Inner projections for two electrons on a 3-sphere

Two electrons on the surface of a 3-sphere in ℝ⁴ have H = −½(∇₁² + ∇₂²) + V, with V = 8/r along the chord r, for unit radius. For a radius of 8 bohr the energy is E/64 hartree. E is the lowest level of symmetry ¹P°, whose states are functions of r times z₁ + z₂.

Bounds are rounded outwards (lower ones down, upper ones up). Gaps come from the printed numbers.

Write the state as f(r) times the free state with orbital momenta 0 and 1. On f, H = 3/2 + K + V, and means ⟨…⟩ have the weight r²(4 − r²)^(3/2) on [0, 2]. Here Krᵏ = ¼k(k + 6) rᵏ − k(k + 1) rᵏ⁻², so Kr = −2/r + (7/4)r and Kr² = −6 + 4r². Its levels are 0, 4, 10, 18, … ⟨Krᵏ⟩ = 0 and ⟨r⟩ = μ = (128/35)/π ≈ 1.164105 give ⟨r⁻¹⟩ = (7/8)μ, ⟨r²⟩ = 3/2, ⟨r³⟩ = (16/9)μ, ⟨r⁴⟩ = 3 and ⟨r⁵⟩ = (128/33)μ.

Schwarz's inequality gives V ≥ |g⟩⟨g|/⟨g²/V⟩ for any g. Choosing g = (K − ε)f makes this weaker repulsion solvable: it lifts as many of K's levels above ε as the quadratic form G = ⟨fg⟩ + ⟨g²/V⟩ has negative directions. Try f = 1 + 4r, with Kf = −8/r + 7r and 1/V = r/8:
⟨f²⟩ = ⟨1 + 8r + 16r²⟩ = 1 + 8μ + 24 = 25 + 8μ
⟨f Kf⟩ = ⟨−8/r − 32 + 7r + 28r²⟩ = −7μ − 32 + 7μ + 42 = 10
⟨rf²⟩ = ⟨r + 8r² + 16r³⟩ = μ + 12 + (256/9)μ = 12 + (265/9)μ
⟨rf Kf⟩ = ⟨−8 − 32r + 7r² + 28r³⟩ = −8 − 32μ + 21/2 + (448/9)μ = 5/2 + (160/9)μ
⟨r(Kf)²⟩ = ⟨64/r − 112r + 49r³⟩ = 56μ − 112μ + (784/9)μ = (280/9)μ.
So G ≈ 14.527 − 40.112ε + 5.7846ε², negative from 0.383 to 6.551. K's next level is 4, so this proves only E − 3/2 ≥ 4. This f has the exact cusp, so (K + V)f = 32 + 7r, with mean 6.73667 and variance 1.80. Temple's bound would need a mean below the free level 4.

At ε = 6.482, two levels must be lifted:
f = 1 + 0.56r − 0.91r²
g = −1.12/r − 1.022 − 2.64992r + 2.25862r²
⟨fg⟩ ≈ −1.356
⟨g²/V⟩ ≈ 0.5412;
f = 1 + 1.2r + 5.9r²
g = −2.4/r − 41.882 − 5.6784r − 14.6438r²
⟨fg⟩ ≈ ⟨−2.4/r − 44.762 − 70.0968r − 268.56168r² − 51.07512r³ − 86.39842r⁴⟩ ≈ −896.5454
⟨g²/V⟩ ≈ ⟨0.72/r + 25.1292 + 222.66978r + 68.241967r² + 157.35844r³ + 20.788338r⁴ + 26.80511r⁵⟩ ≈ 896.4914.
G ≈ [[−0.8148, 0.00818], [0.00818, −0.0540]] is negative definite, so E − 3/2 ≥ 6.482. Bazley's projection on 1, 2, 4, 8 and 16 of K's eigenfunctions gives 4.000, 6.4818, 6.48220, 6.48281 and 6.483046.

Building f from the first n of 1, r, r², …, with Rayleigh–Ritz in the same, encloses E − 3/2. Gaps are relative to V's shift of this level, about 6.48.
n | lower | upper | gap | time
2 | 6.39 | 6.58 | 2.9% | 9 ms
3 | 6.4823 | 6.4840 | 0.026% | 10 ms
4 | 6.48312909 | 6.48312921 | 1.9×10⁻⁶% | 10 ms
6 | 6.48312916728 | 6.48312916729 | 1.5×10⁻¹⁰% | 20 ms
So 7.98312916728 ≤ E ≤ 7.98312916729.